The best shape of cluster for the Hubbard model on a two-dimensional net with triangles, hexagons and five sites per cell at n = 13/10

Spin-½ electrons move on an infinite two-dimensional lattice with sites A, B, C, D and E in each cell. Each cell's bonds, with the far end's cell offset in brackets, are of three types:
  α: A–B, A–C, A–D
  β: A–E, E–A(1,0), A–E(0,1)
  γ: B–C, B–D, C–D
Coordination numbers are 6 for A, and 3 for B, C, D and E.

  H = −Σ_bonds t T_ij + Σ_sites U d_i,

with T_ij = Σ_σ (c†_iσ c_jσ + h.c.), n_i = n_i↑ + n_i↓ and d_i = n_i↑ n_i↓. Here t = 1 and U = 2. There are n = 13/10 electrons per site, or 13/2 per cell, and e is the ground-state energy per site.

Which of these clusters of six sites gives the highest lower bound on e? Sites are named by position, so B10 is site B of cell (1,0).
  (a) A00 B00 C00 E00 A10 E11
  (b) A00 B00 C00 A01 E01 A11
  (c) A00 B00 C00 E00 A10 D10
  (d) A00 B00 C00 E00 E01 A10
  (e) E00 A10 B10 C10 E10 E11
  (f) A00 B00 C00 D00 E00 A10
  (g) A00 B00 C00 D00 E00 E01

Bounds are rounded outwards (lower ones down, upper ones up). Gaps come from the printed numbers.

Averaging a ground state over the lattice's symmetries keeps its energy and gives equivalent terms equal means. The equivalent sites are B ~ C ~ D. So if a cluster operator h has the same total coefficient, for each type of term, as one cell of H − μ Σ n_i, then 5e − 6.5μ = ⟨h⟩, which is at least the lowest level λ of h over all sectors of particle number and Sᶻ. Each bound has its own best μ, and a cluster's means refer to a mixture of the lowest states of h with the right density. A cell has three α bonds, three β bonds and three γ bonds, so with the sites numbered as listed, equal weights are:
cluster | bonds | shape | weight of a bond (α, β, γ) | of a site (A, B, E)
(a) | α 12 13, β 14 45 56, γ 23 | triangle, three dangling sites | 3/2, 1, 3 | 1/2, 3/2, 1/2
(b) | α 12 13, β 15 45 56, γ 23 | triangle, three dangling sites | 3/2, 1, 3 | 1/3, 3/2, 1
(c) | α 12 13 56, β 14 45, γ 23 | triangle, three dangling sites | 1, 3/2, 3 | 1/2, 1, 1
(d) | α 12 13, β 14 15 46, γ 23 | triangle, three dangling sites | 3/2, 1, 3 | 1/2, 3/2, 1/2
(e) | α 23 24, β 12 25 26, γ 34 | triangle, three dangling sites | 3/2, 1, 3 | 1, 3/2, 1/3
(f) | α 12 13 14, β 15 56, γ 23 24 34 | four triangles, two dangling sites | 1, 3/2, 1 | 1/2, 1, 1
(g) | α 12 13 14, β 15 16, γ 23 24 34 | four triangles, two dangling sites | 1, 3/2, 1 | 1, 1, 1/2

Upper bounds come from trial states. Uncorrelated sites, filled at random so as to minimize just the on-site terms, have energy 0.6. A Hartree–Fock state (local spins up to 0.35, a net spin of 0.23 per site) gives e ≤ −0.3689. Separate strips holding 17/18 of the bonds, in matrix-product states of bond dimension 50, give e ≤ −0.3331. A gap is the distance from a lower bound to −0.3689, relative to the energy 0.6 + 0.3689 = 0.9689 gained over the uncorrelated sites.

Each bound is at its best μ. N lists the particle numbers in one optimal mixture, with uncertified probabilities.
cluster | equal weights | optimized weights | gap | N | seconds
(a) | −0.9204 | −0.8980 | 55% | 7 (0.26), 8 (0.74) | 0.4
(b) | −0.8801 | −0.8602 | 51% | 8 (0.58), 9 (0.42) | 0.2
(c) | −1.2743 | −0.9619 | 61% | 7 (0.13), 8 (0.87) | 0.3
(d) | −0.9290 | −0.8840 | 53% | 7 (0.18), 8 (0.82) | 0.3
(e) | −0.8955 | −0.8955 | 54% | 8 (0.48), 9 (0.52) | 0.1
(f) | −0.6454 | −0.6353 | 27% | 7 (0.15), 8 (0.85) | 0.2
(g) | −0.6680 | −0.6680 | 31% | 8 | 0.2

Cluster (f) is best either way. Here a cluster with more bonds always gives the better optimized bound. Reweighting helps (c) most, by 0.3124.

The weights of (c), at μ = 3.08, round to
  h = −2.9(T_12 + T_13)/2 − 0.1 T_56 − 1.54 T_14 − 1.46 T_45 − 3 T_23 + 1.14 d_1 + 0.86 d_5 + 6(d_2 + d_3)/2 + 2 d_4 − 1.99 n_1 − 1.09 n_5 − 9.24(n_2 + n_3)/2 − 3.08 n_4.
With 0, 1, 2, … electrons the lowest levels are about 0.00, −8.34, −15.68, −19.94, −23.38, −24.33, −24.840, −24.838, −24.830, −24.819, −23.71, −22.33, −20.80. The proved minimum gives e ≥ [−24.8398 + 3.08 × 6.5]/5 ≥ −0.9640. A separate certificate, not shown, has less rounded coefficients, and its own minimum over all particle numbers gives −0.9619.

For (f), at μ = 2.53, h is the sum over rows of the coefficient times the average of the operators.
operators | equal share | mean at equal shares (uncertified) | optimized coefficient, rounded
T_ij on β bonds, total −3:
  T_15 | 1/2 | 1.41 | −1.6
  T_56 | 1/2 | 1.13 | −1.4
d_i on A, total 2:
  d_1 | 1/2 | 0.33 | 1.2
  d_6 | 1/2 | 0.55 | 0.8
n_i on A, total −2.53:
  n_1 | 1/2 | 1.21 | −1.83
  n_6 | 1/2 | 1.51 | −0.7
The terms that leave no choice add −3(T_12 + T_13 + T_14)/3 − 3(T_23 + T_24 + T_34)/3 + 6(d_2 + d_3 + d_4)/3 + 2 d_5 − 7.59(n_2 + n_3 + n_4)/3 − 2.53 n_5.
The levels are about 0.00, −5.60, −10.89, −14.37, −17.21, −18.26, −19.12, −19.621, −19.621, −19.18, −18.73, −17.22, −15.30. The proved minimum gives e ≥ [−19.6214 + 2.53 × 6.5]/5 ≥ −0.6353. Equal weights let ⟨n_6⟩ exceed ⟨n_1⟩ by 0.30, and the optimum brings both to about 1.35.

The gap 0.2664 of (f) splits among the terms of H by the difference of their uncertified means:
term | coefficient per site | mean in the bound | in the best trial state | part of the gap
T_ij on α bonds | −0.6 | 0.305 | 0.399 | −0.056
T_ij on β bonds | −0.6 | 1.296 | 0.819 | 0.286
T_ij on γ bonds | −0.6 | 0.591 | 0.561 | 0.018
d_i on A | 0.4 | 0.428 | 0.356 | −0.029
d_i on B, C and D | 1.2 | 0.301 | 0.289 | −0.014
d_i on E | 0.4 | 0.371 | 0.523 | 0.061

Two shapes can share H, each adding its own λ. Pairing (f) with (b) gives −0.5471, with (e) −0.5576, with (d) −0.5948, with (a) −0.6056 and with (g) −0.6320, and pairing it with (c) gains nothing at this precision.

Result: −0.5471 ≤ e ≤ −0.3689, a gap of 18%. The lower bound comes from pairing (f) with (b), by a separate certificate that is not shown.

With U tripled, the optimized bounds become (a) 0.5037, (b) 0.5607, (c) 0.4756, (d) 0.5365, (e) 0.5790, (f) 0.6820 and (g) 0.6741, so the lead is unchanged.